Ising model on the fcc lattice, with J₁, J₃, W and h

The infinite fcc lattice consists of the integer points (x, y, z) with x + y + z even, with metric R² = x² + y² + z². Each site has a spin σ = ±1, and H = Σ J σᵢσⱼ + Σ W σᵢσⱼσₖ − Σ h σᵢ, counting each pair once, with couplings labelled by symmetry class. W acts on every image of the right triangle (0,0,0), (2,0,0), (1,1,0) (12 per site).

class | R² | example | pairs per site
1 | 2 | (0,0,0) to (1,1,0) | 6
3 | 6 | (0,0,0) to (2,1,1) | 12

Bound the ground-state energy per site, E₀, for (J₁, J₃, W, h) = (10, −1, 1, 90), (4, −2, 1, 35), (−5, 4, 2, 43), (4, −1, 1, 7) and (3, 1, 2, 58).

With spatial averages M = ⟨σ⟩, C = ⟨σᵢσⱼ⟩ and T = ⟨σᵢσⱼσₖ⟩, the energy per site is E = 6J₁C₁ + 12J₃C₃ + 12WT − hM. An inequality that holds in every state of a small cluster can be averaged over all the cluster's symmetry images. That makes it a linear constraint on these moments in any configuration, periodic or not. Below, a, b, c, … are the values on a cluster's sites, in order, and brackets give the classes of their pairs. Each step adds a constraint that the last optimum violates, and minimizes E again. The steps were picked from a wider search, with the final certificate known.

For (10, −1, 1, 90), E = −90M + 60C₁ − 12C₃ + 12T. Term by term, E ≥ −174 at the moments (M, C₁, C₃, T) = (1, −1, 1, −1).
On the pair a (0,0,0), b (1,1,0) [in class 1], L₁ = ⟨(1−a)(1−b)⟩ = 1 − 2M + C₁ ≥ 0. It was −2 at the last optimum; now linear programming gives E ≥ −84 at (0, −1, 1, −1).
On the triangle a (2,0,0), b (1,1,0), c (0,−1,1) [ab in class 1; ac, bc in 3], ⟨(a+b−c)²⟩ = 3 + 2C₁ − 4C₃ ≥ 1, as the sum is odd, so L₂ = 1 + C₁ − 2C₃ ≥ 0. It was −2; now E ≥ −72 at (0, −1, 0, −1).
On (0,0,0), (1,1,0), (1,0,1) [all pairs in class 1], (a+b+c)² ≥ 1 gives L₃ = 1 + 3C₁ ≥ 0. It was −2; now E ≥ −66 at (1/3, −1/3, 1/3, −1).
On the regular tetrahedron a (0,0,0), b (1,1,0), c (1,0,1), d (0,1,1) [all pairs in class 1], ⟨(a+b+c+d−1)²⟩ = 5 − 8M + 12C₁ ≥ 1, so L₄ = 1 − 2M + 3C₁ ≥ 0. It was −2/3; now E ≥ −63 at (1/2, 0, 1/2, −1).
On (0,0,0), (2,0,0), (1,1,0), add these lines, whose means follow the arrows:
  −(a + b) → −2M
  −(ac + bc) → −2C₁
  2abc → 2T
Over 2³ states the least sum is −2, so L₅ = 1 − M − C₁ + T ≥ 0. It was −1/2; now E ≥ −57 at (1/2, 0, 1/2, −1/2).
On the tetrahedron a (0,−1,−1), b (2,0,0), c (1,1,0), d (1,0,1) [bc, bd, cd in 1; ab, ac, ad in 3], ⟨(b+c+d−a−1)²⟩ = 5 − 4M + 6C₁ − 6C₃ ≥ 1, so L₆ = 2 − 2M + 3C₁ − 3C₃ ≥ 0. It was −1/2; now E ≥ −55 at (1/2, 0, 1/3, −1/2).
On the regular octahedron a (1,0,−1), b (1,−1,0), c (0,0,0), d (2,0,0), e (1,1,0), f (1,0,1), add:
  −6(a + b + c + d + e + f) → −36M
  2(ab + ac + ad + ae + bc + bd + bf + ce + cf + de + df + ef) → 24C₁
  abe + abf + acd + acf + adf + aef + bcd + bce + bde + bef + cde + cdf → 12T
Over 2⁶ states the least sum is −16, so L₇ = 4 − 9M + 6C₁ + 3T ≥ 0. It was −2; now E ≥ −47 at (1/2, 0, 1/3, 1/6).
The certificate is E + 47 = (45/2)L₁ + (1/2)L₄ + 4L₆ + 4L₇, in which no term is negative. From above, a search of periodic cells suggests σ = −1 only where 2x + z ≡ 0 mod 4 (4-site cell, D0₂₂ order). Per cell 12 of 24 and 16 of 48 pairs are antiparallel, which matches the optimum, so E₀ = −47.
Relative to the ordering energy (a uniformly random configuration’s energy minus this one’s), 47, the gap went 270%, 79%, 53%, 40%, 34%, 21%, 17%, 0, and dropping one constraint reopens it to 32% (L₁), 0.71% (L₄), 4.3% (L₆) or 17% (L₇). The simpler choice of σ = −1 only where x − z ≡ 0 mod 3 (3-site cell) has moments (1/3, −1/9, 1/3, −1/9), so the certificate's nonzero term is L₁ = 2/9, and it lies (45/2)·(2/9) = 5 above the lower bound.

For (4, −2, 1, 35), E = −35M + 24C₁ − 24C₃ + 12T. With L₁ to L₇, E ≥ −29 at (1/3, 1/9, 5/9, −5/9).
On the sites of L₇, add:
  −10(a + b + c + d + e + f) → −60M
  −2(ab + ac + ad + ae + bc + bd + bf + ce + cf + de + df + ef) → −24C₁
  7(abe + abf + acd + acf + adf + aef + bcd + bce + bde + bef + cde + cdf) → 84T
Over 2⁶ states the least sum is −48, so L₈ = 4 − 5M − 2C₁ + 7T ≥ 0. It was −16/9; now E ≥ −86/3 at (2/3, 1/3, 5/9, 0).
The certificate is E + 86/3 = (59/12)L₁ + (25/12)L₅ + 8L₆ + (17/12)L₈. Take σ = −1 only where 3x + 5y − z ≡ 0 mod 12 (6-site cell). Per cell 12 of 36 and 16 of 72 pairs are antiparallel, which matches the optimum, so E₀ = −86/3.
Relative to the ordering energy, 86/3, the gap went 1.2%, 0, and dropping one constraint reopens it to 4.2% (L₅), 9.3% (L₆) or 1.2% (L₈). Dropping just L₁ costs nothing. As T = −(1/4)L₁ − (3/4)L₅ + (1/4)L₈, any configuration within ε of E₀ has −(9/25)ε ≤ T ≤ (3/17)ε.

For (−5, 4, 2, 43), E = −43M − 30C₁ + 48C₃ + 24T. With L₁ to L₈, E ≥ −97 at (1, 1, −1, 1).
On (0,0,0), (2,1,1) [in class 3], L₉ = ⟨(1−a)(1−b)⟩ = 1 − 2M + C₃ ≥ 0. It was −2; now E ≥ −78 at (0, 1, −1, 0).
On (0,0,0), (1,1,0), (−1,0,1) [ab, ac in 1; bc in 3], (b+c−a)² ≥ 1 gives L₁₀ = 1 − 2C₁ + C₃ ≥ 0. It was −2; now E ≥ −432/7 at (0, 0, −1, −4/7).
On (1,2,−1), (0,0,0), (2,1,1) [all pairs in class 3], (a+b+c)² ≥ 1 gives L₁₁ = 1 + 3C₃ ≥ 0. It was −2; now E ≥ −967/21 at (1/3, 1/3, −1/3, −5/21).
On the centred triangle a (0,1,−1), b (−1,−1,0), c (0,0,0), d (1,0,1) [ac, bc, cd in 1; ab, ad, bd in 3], ⟨(a+b−c+d−1)²⟩ = 5 − 4M − 6C₁ + 6C₃ ≥ 1, so L₁₂ = 2 − 2M − 3C₁ + 3C₃ ≥ 0. It was −2/3; now E ≥ −859/21 at (1/3, 1/9, −1/3, −19/63).
On a (1,0,−1), b (0,0,0), c (−1,1,0), d (1,1,0), e (0,2,0), f (1,0,1), add:
  −(c + e) − 2(a + f) → −6M
  2(bd + ce) − (bc + de) − 2(ab + ad + bf + df) → −6C₁
  2(ac + ae + cf + ef) → 8C₃
  2af − (be + cd) → 0, in a further class 2, with R² = 4
  2(abf + adf) + bcd + bde → 6T
Over 2⁶ states the least sum is −6, so L₁₃ = 3 − 3M − 3C₁ + 4C₃ + 3T ≥ 0. It was −4/7; now E ≥ −109/3 at (1/3, 1/9, −1/3, −1/9).
The certificate is E + 109/3 = (15/2)L₉ + (5/6)L₁₁ + 2L₁₂ + 8L₁₃. Take σ = −1 only where z ≡ 0 mod 3 (3-site cell). Per cell 8 of 18 and 24 of 36 pairs are antiparallel, which matches the optimum, so E₀ = −109/3.
Relative to the ordering energy, 109/3, the gap went 167%, 115%, 70%, 27%, 13%, 0, and dropping one constraint reopens it to 4.6% (L₉), 4.6% (L₁₁), 3.7% (L₁₂) or 13% (L₁₃). For general couplings the multipliers are (4J₁ − 4W + h)/2 on L₉, (8J₁ + 24J₃ − 4W − h)/6 on L₁₁, −2J₁ − 4W on L₁₂ and 4W on L₁₃. Varying h alone, the proof holds for 28 ≤ h ≤ 48.

For (4, −1, 1, 7), E = −7M + 24C₁ − 12C₃ + 12T. With L₁ to L₁₃, E ≥ −311/15 at (−7/15, −1/3, 1/3, −1).
On the sites of L₁₃, add:
  c + e → 2M
  2(bd + ce) + ab + ad + bf + df → 8C₁
  −(ac + ae + cf + ef) → −4C₃
  abf + adf + bcd + bce + bde + cde → 6T
Over 2⁶ states the least sum is −4, so L₁₄ = 2 + M + 4C₁ − 2C₃ + 3T ≥ 0. It was −52/15; now E ≥ −173/13 at (3/13, −7/39, 1/3, −11/39).
On the sites of L₇, add:
  −2(a + b + c + d + e + f) → −12M
  2(ab + ac + ad + ae + bc + bd + bf + ce + cf + de + df + ef) → 24C₁
  abe + abf + acd + acf + adf + aef + bcd + bce + bde + bef + cde + cdf → 12T
Over 2⁶ states the least sum is −8, so L₁₅ = 2 − 3M + 6C₁ + 3T ≥ 0. It was −8/13; now E ≥ −369/29 at (7/29, −1/87, 43/87, −35/87).
On a (1,0,−1), b (1,−1,0), c (0,0,0), d (2,0,0), e (0,1,1), f (2,1,1), add:
  −(a + b) → −2M
  2ab + ac + ad + bc + bd → 6C₁
  −2(ae + af + be + bf + cf + de) → −12C₃
  2ef − 2cd → 0, in class 2
  acd + bcd → 2T
Over 2⁶ states the least sum is −6, so L₁₆ = 3 − M + 3C₁ − 6C₃ + T ≥ 0. It was −56/87; now E ≥ −12 at (0, −1/3, 1/3, 0).
The certificate is E + 12 = (11/8)L₂ + (5/4)L₁₄ + (19/8)L₁₅ + (9/8)L₁₆. Take σ = −1 only where 2x + z ≡ 0, 1 mod 4 (4-site cell, chalcopyrite-like order). Per cell 16 of 24 and 16 of 48 pairs are antiparallel, which matches the optimum, so E₀ = −12.
Relative to the ordering energy, 12, the gap went 73%, 11%, 6.0%, 0, and dropping one constraint reopens it to 42% (L₁₄), 10% (L₁₅) or 6.0% (L₁₆). Dropping just L₂ costs nothing. The simpler choice of σ = −1 only where x − z ≡ 0 mod 3 (3-site cell) has moments (1/3, −1/9, 1/3, −1/9), so the certificate's nonzero terms are L₂ = 2/9, L₁₄ = 8/9 and L₁₆ = 2/9, and it lies (11/8)·(2/9) + (5/4)·(8/9) + (9/8)·(2/9) = 5/3 above the lower bound.

For (3, 1, 2, 58), E = −58M + 18C₁ + 12C₃ + 24T. With L₁ to L₁₆, E ≥ −154/5 at (2/5, 1/15, −1/5, −4/15).
On a (0,1,−1), b (0,0,0), c (2,0,0), d (1,1,0), e (1,0,1), f (0,1,1), g (1,2,1), add:
  −d − 2(b + e + f) − 3(a + c + g) → −16M
  ac + ae + ag + bg + cf + cg → 6C₃
  abf + adf + bcd + bce + deg + efg → 6T
Over 2⁷ states the least sum is −8, so L₁₇ = 4 − 8M + 3C₃ + 3T ≥ 0. It was −3/5; now E ≥ −86/3 at (1/3, 0, −1/9, −1/3).
On a (1,0,−1), b (0,1,−1), c (1,−1,0), d (0,0,0), e (2,0,0), f (−1,1,0), g (1,1,0), k (0,2,0), l (1,0,1), m (0,1,1), add:
  −6(a + b + c + e + f + k + l + m) − 8(d + g) → −64M
  ad + ag + bd + bg + dl + dm + gl + gm → 8C₁
  3(af + ak + bc + be + cm + em + fl + kl) → 24C₃
  2(adl + agl + bdm + bgm + cde + cdg + ceg + deg + dfg + dfk + dgk + fgk) + acg + ade + bdk + bfg + cgl + del + dkm + fgm → 32T
Over 2¹⁰ states the least sum is −32, so L₁₈ = 4 − 8M + C₁ + 3C₃ + 4T ≥ 0. It was −1/3; now E ≥ −28 at (1/2, 1/6, 1/6, −1/6).
The certificate is E + 28 = (11/4)L₇ + (1/4)L₈ + 2L₁₇ + 2L₁₈. Take σ = −1 only at (0,0,0), with periods (1,0,1), (1,2,−1), (−1,2,1) (4-site cell). Per cell 10 of 24 and 20 of 48 pairs are antiparallel, which matches the optimum, so E₀ = −28.
Relative to the ordering energy, 28, the gap went 10%, 2.4%, 0, and dropping one constraint reopens it to 9.2% (L₇), 0.68% (L₈), 2.4% (L₁₇) or 2.4% (L₁₈). The simpler choice of σ = −1 only where z ≡ 0 mod 3 (3-site cell) has moments (1/3, 1/9, −1/3, −1/9), so the certificate's nonzero terms are L₇ = 4/3 and L₈ = 4/3, and it lies (11/4)·(4/3) + (1/4)·(4/3) = 4 above the lower bound.

The searches whose results were kept took 3 s.